Weighted Anderson clusters for the spin-(1, ½) Heisenberg two-leg ladder with four-spin exchange

Each cell n ∈ ℤ has spins aₙ and bₙ of lengths 1 and ½ (ħ = 1), and

H = Σₙ [aₙ·aₙ₊₁ + bₙ·bₙ₊₁ + 0.5 aₙ·bₙ − 0.5 (aₙ·bₙ)(aₙ₊₁·bₙ₊₁)].

Bound the ground-state energy per cell, e, by sharing each coupling among its copies in a finite cluster, equally and then optimally.

Gaps come from the printed, rounded bounds.

If the translates of K add up to H, then e is at least K's lowest level. All bounds are verified and rounded outwards. On the consecutive sites a₁, b₁, a₂, b₂ (written a₁…b₂), equal shares give

K = a₁·a₂ + b₁·b₂ + (1/4) (a₁·b₁ + a₂·b₂) − (1/2) (a₁·b₁)(a₂·b₂).

For total spin 0, with a₁ + b₁ of length ½ or 3/2, the matrix is [[−29/12, −2√2/3], [−2√2/3, −47/24]]. The sectors of K begin at −(35 + √241)/16 ≈ −3.158 for total spin 0 (2 multiplets), −2.012 for 1 (4), −0.625 for 2 (3) and 1.375 for 3 (1). So e ≥ −3.158.

On b₁…b₃, equal shares give

K = a₂·a₃ + (1/2) (b₁·b₂ + b₂·b₃) + (1/4) (a₂·b₂ + a₃·b₃) − (1/2) (a₂·b₂)(a₃·b₃).

The sectors of K begin at −2.8912 for total spin ½ (6 multiplets), −1.811 for 3/2 (7), −0.625 for 5/2 (4) and 1.375 for 7/2 (1). So e ≥ −2.892.

The lowest multiplet has ⟨b₁·b₂⟩ = −0.24 and ⟨b₂·b₃⟩ = −0.56; ⟨a₂·b₂⟩ = −0.515 and ⟨a₃·b₃⟩ = −0.538. To first order, moving part of a positive coupling to a copy with a higher mean raises the level. Optimizing and rounding gives

K = a₂·a₃ + 0.75 b₁·b₂ + 0.25 b₂·b₃ + 0.5 a₂·b₂ − 0.5 (a₂·b₂)(a₃·b₃).

The sectors of K begin at −2.84602 for total spin ½, −1.921 for 3/2, −0.652 for 5/2 and 1.375 for 7/2. So e ≥ −2.847.

Matrix-product states of bond dimension χ give e ≤ −2.046 (χ = 2), −2.219 (χ = 4), −2.255 (χ = 8), −2.268 (χ = 16) and −2.270 (χ = 32 to 48). For 9 of the 14 clusters tried, picked by their results, the table has the lower bound with equal shares, that level's total spin, and the bound with optimized shares. A gap is the distance to −2.270 as a fraction of |e| ≈ 2.270.

cluster | spins | states | equal shares | total spin | gap | optimized | gap | time
a₁…b₂ | 4 | 36 | −3.158 | 0 | 39% | −3.158 | 39% | 0.02 s
a₁…a₃ | 5 | 108 | −2.627 | 1 | 16% | −2.619 | 15% | 0.01 s
b₁…a₄ | 6 | 216 | −2.439 | 3/2 | 7.4% | −2.431 | 7.1% | 0.05 s
a₁…a₄ | 7 | 648 | −2.467 | ½ | 8.7% | −2.405 | 5.9% | 0.1 s
a₁…b₄ | 8 | 1296 | −2.497 | 0 | 10% | −2.392 | 5.4% | 0.3 s
b₁…b₅ | 9 | 2592 | −2.437 | ½ | 7.4% | −2.371 | 4.4% | 0.4 s
a₁…a₅ | 9 | 3888 | −2.395 | 1 | 5.5% | −2.341 | 3.1% | 0.7 s
b₁…a₆ | 10 | 7776 | −2.357 | 3/2 | 3.8% | −2.329 | 2.6% | 1 s
b₁…b₆ | 11 | 15552 | −2.370 | 1 | 4.4% | −2.323 | 2.3% | 5 s

So −2.323 ≤ e ≤ −2.270. The lower bound comes from the row b₁…b₆, by a separate certificate that is not printed. On b₁…b₅ optimizing gains 0.066. With the rest kept equal, reweighting aₙ·aₙ₊₁ and bₙ·bₙ₊₁ alone recovers 54% of the unrounded gain; aₙ·bₙ alone, 18%; (aₙ·bₙ)(aₙ₊₁·bₙ₊₁) alone, 39% (separate gains need not add up).

On b₁…b₆, the rounded shares below, listed from left to right, prove e ≥ −2.324. This cluster's −2.323 in the table above uses the shares before rounding. At the optimum, some state of the lowest level gives all copies of a term one mean. The means are uncertified.

term | copies' means at equal shares | new shares | common mean at the optimum | trial state
aₙ·aₙ₊₁ | −1.47, −1.21, −1.19, −1.48 | 0.17, 0.34, 0.34, 0.15 | −1.296 | −1.250
bₙ·bₙ₊₁ | −0.38, −0.36, −0.34, −0.31, −0.43 | 0.11, 0.24, 0.35, 0.25, 0.05 | −0.346 | −0.335
aₙ·bₙ | −0.68, −0.67, −0.74, −0.67, −0.79 | 0.03, 0.21, 0.24, 0.09, −0.07 | −0.722 | −0.731
(aₙ·bₙ)(aₙ₊₁·bₙ₊₁) | 0.61, 0.60, 0.59, 0.72 | −0.09, −0.15, −0.15, −0.11 | 0.638 | 0.641

Periodic rings have the uncertified energies per cell −2.3918 for 4 cells (below [−2.323, −2.270]), −2.0949 for 5 (above) and −2.3172 for 6 (inside).

With coupling J on (aₙ·bₙ)(aₙ₊₁·bₙ₊₁), the cluster b₁…b₃ has these rounded best shares. The upper bounds use χ ≤ 16.

J | equal-share bound | shares of bₙ·bₙ₊₁ | aₙ·bₙ | e ≥ | e ≤
−0.25 | −2.723 | 0.6, 0.4 | 0.4, 0.1 | −2.705 | −2.121
−0.75 | −3.078 | 0.75, 0.25 | 0.5, 0 | −3.011 | −2.440
−1 | −3.277 | 1, 0 | 0.75, −0.25 | −3.181 | −2.633
−1.5 | −3.700 | 1.25, −0.25 | 1, −0.5 | −3.570 | −3.058